3-state Potts chain, with J₁, J₂ and J₃

Each site of an infinite chain has a colour s, which is a, b or c. The energy is the sum over i of w = J₁δ(sᵢ₋₁, sᵢ) + J₂δ(sᵢ₋₂, sᵢ) + J₃δ(sᵢ₋₃, sᵢ). Bound the least energy per site, E₀, over all sequences, for (J₁, J₂, J₃) = (−2, 2, −1), (1, 3, 1) and (−4, 3, −2).

The colours are equivalent, so after each step they are renamed in order of first appearance in the state. A sequence is a walk v → v′ on 5 states, the last three symbols, and w(x) is the cost of appending x. For any function u, u(v′) − u(v) telescopes, so E₀ ≥ min [w + u(v′) − u(v)] over all steps. Any cycle's mean cost is an upper bound, and the best u reaches the minimum mean cycle.

For (−2, 2, −1), no step is cheaper than appending a to aba, so E₀ ≥ −2 − 1 = −3. Let fₖ(v) = min [w + fₖ₋₁(v′)], with f₀ = 0, be the least cost of k steps from v.

v | w(a) | w(b) | w(c) | f₁ | f₂ | f₃ | f₄
aaa | −1 | 0 | 0 | −1 | −2 | −3 | −5
aab | 1 | −2 | 0 | −2 | −3 | −5 | −6
aba | −3 | 2 | 0 | −3 | −4 | −6 | −7
abb | −1 | 0 | 0 | −1 | −3 | −4 | −6
abc | −1 | 2 | −2 | −2 | −3 | −5 | −6

Cutting the walk into free pieces of k steps gives E₀ ≥ min fₖ/k = −3, −2, −2, −7/4. Karp's algorithm finds the cycle (aabb), which gives E₀ ≤ −3/2, leaving gaps of 43%, 14%, 14%, 7.1%. Gaps are relative to the full range of the energy per site, from the minimum to the maximum mean cycle, 7/2. Take u = min [fₖ + (3/2)k] over k = 0 to 4. Then no excess Δ = w + u(v′) − u(v) + 3/2 is negative:

v | u | Δ(a) | Δ(b) | Δ(c)
aaa | 0 | 1/2 | 1 | 1
aab | −1/2 | 3/2 | 0 | 3/2
aba | −3/2 | 0 | 7/2 | 5/2
abb | 0 | 0 | 3/2 | 1
abc | −1/2 | 1/2 | 5/2 | 0

Δ vanishes along abb → aab → abb, which repeats (aabb), so E₀ = (J₁ + J₃)/2 = −3/2. No other cycle ties. Now vary J₃ alone. As E₀ is concave, certificates at the crossings and limits (not shown) prove the whole table.

a ground state | E₀ | range
(a) | J₃ | J₃ ≤ −2
(aabb) | (J₃ − 2)/2 | −2 ≤ J₃ ≤ 0
(aabbcc) | −1 | J₃ ≥ 0

For (1, 3, 1), no step is cheaper than appending b to aaa, so E₀ ≥ 0.

v | w(a) | w(b) | w(c) | f₁ | f₂ | f₃ | f₄
aaa | 5 | 0 | 0 | 0 | 0 | 1 | 1
aab | 4 | 1 | 0 | 0 | 1 | 1 | 1
aba | 2 | 3 | 0 | 0 | 1 | 1 | 1
abb | 1 | 4 | 0 | 0 | 0 | 1 | 1
abc | 1 | 3 | 1 | 1 | 1 | 1 | 2

So E₀ ≥ min fₖ/k = 0, 0, 1/3, 1/4. Karp's algorithm finds the cycle (aabccabbc), which gives E₀ ≤ 1/3, leaving gaps of 7.1%, 7.1%, 0, 1.8%. Gaps are relative to the full range, 14/3. Take u = min [fₖ − (1/3)k] over k = 0 to 4. Then no excess Δ = w + u(v′) − u(v) − 1/3 is negative:

v | u | Δ(a) | Δ(b) | Δ(c)
aaa | −2/3 | 14/3 | 0 | 0
aab | −1/3 | 11/3 | 1/3 | 0
aba | −1/3 | 4/3 | 8/3 | 0
abb | −2/3 | 1 | 11/3 | 0
abc | 0 | 2/3 | 7/3 | 0

Δ vanishes along abc → abb → aab → abc, which repeats (aabccabbc), so E₀ = J₁/3 = 1/3. No other cycle ties. Now vary J₂ alone.

a ground state | E₀ | range
(ab) | J₂ | J₂ ≤ 0
(abac) | J₂/2 | 0 ≤ J₂ ≤ 2/3
(aabccabbc) | 1/3 | J₂ ≥ 2/3

For (−4, 3, −2), no step is cheaper than appending a to aba, so E₀ ≥ −4 − 2 = −6.

v | w(a) | w(b) | w(c) | f₁ | f₂ | f₃ | f₄
aaa | −3 | 0 | 0 | −3 | −6 | −9 | −12
aab | 1 | −4 | 0 | −4 | −6 | −10 | −12
aba | −6 | 3 | 0 | −6 | −8 | −12 | −14
abb | −2 | −1 | 0 | −2 | −6 | −8 | −12
abc | −2 | 3 | −4 | −4 | −6 | −10 | −12

So E₀ ≥ min fₖ/k = −6, −4, −4, −7/2. Karp's algorithm finds the cycle (a), which gives E₀ ≤ −3, leaving gaps of 50%, 17%, 17%, 8.3%. Gaps are relative to the full range, 6. Take u = min [fₖ + 3k] over k = 0 to 4. Then no excess Δ = w + u(v′) − u(v) + 3 is negative:

v | u | Δ(a) | Δ(b) | Δ(c)
aaa | 0 | 0 | 2 | 2
aab | −1 | 2 | 0 | 3
aba | −3 | 0 | 6 | 5
abb | 0 | 0 | 2 | 2
abc | −1 | 1 | 4 | 0

Δ vanishes along aaa → aaa, which repeats (a), so E₀ = J₁ + J₂ + J₃ = −3. The only other such cycle, (aabb), shares no state with it, so there is no residual entropy. Now vary J₃ alone.

a ground state | E₀ | range
(a) | J₃ − 1 | J₃ ≤ −2
(aabb) | (J₃ − 4)/2 | −2 ≤ J₃ ≤ 0
(aabbcc) | −2 | J₃ ≥ 0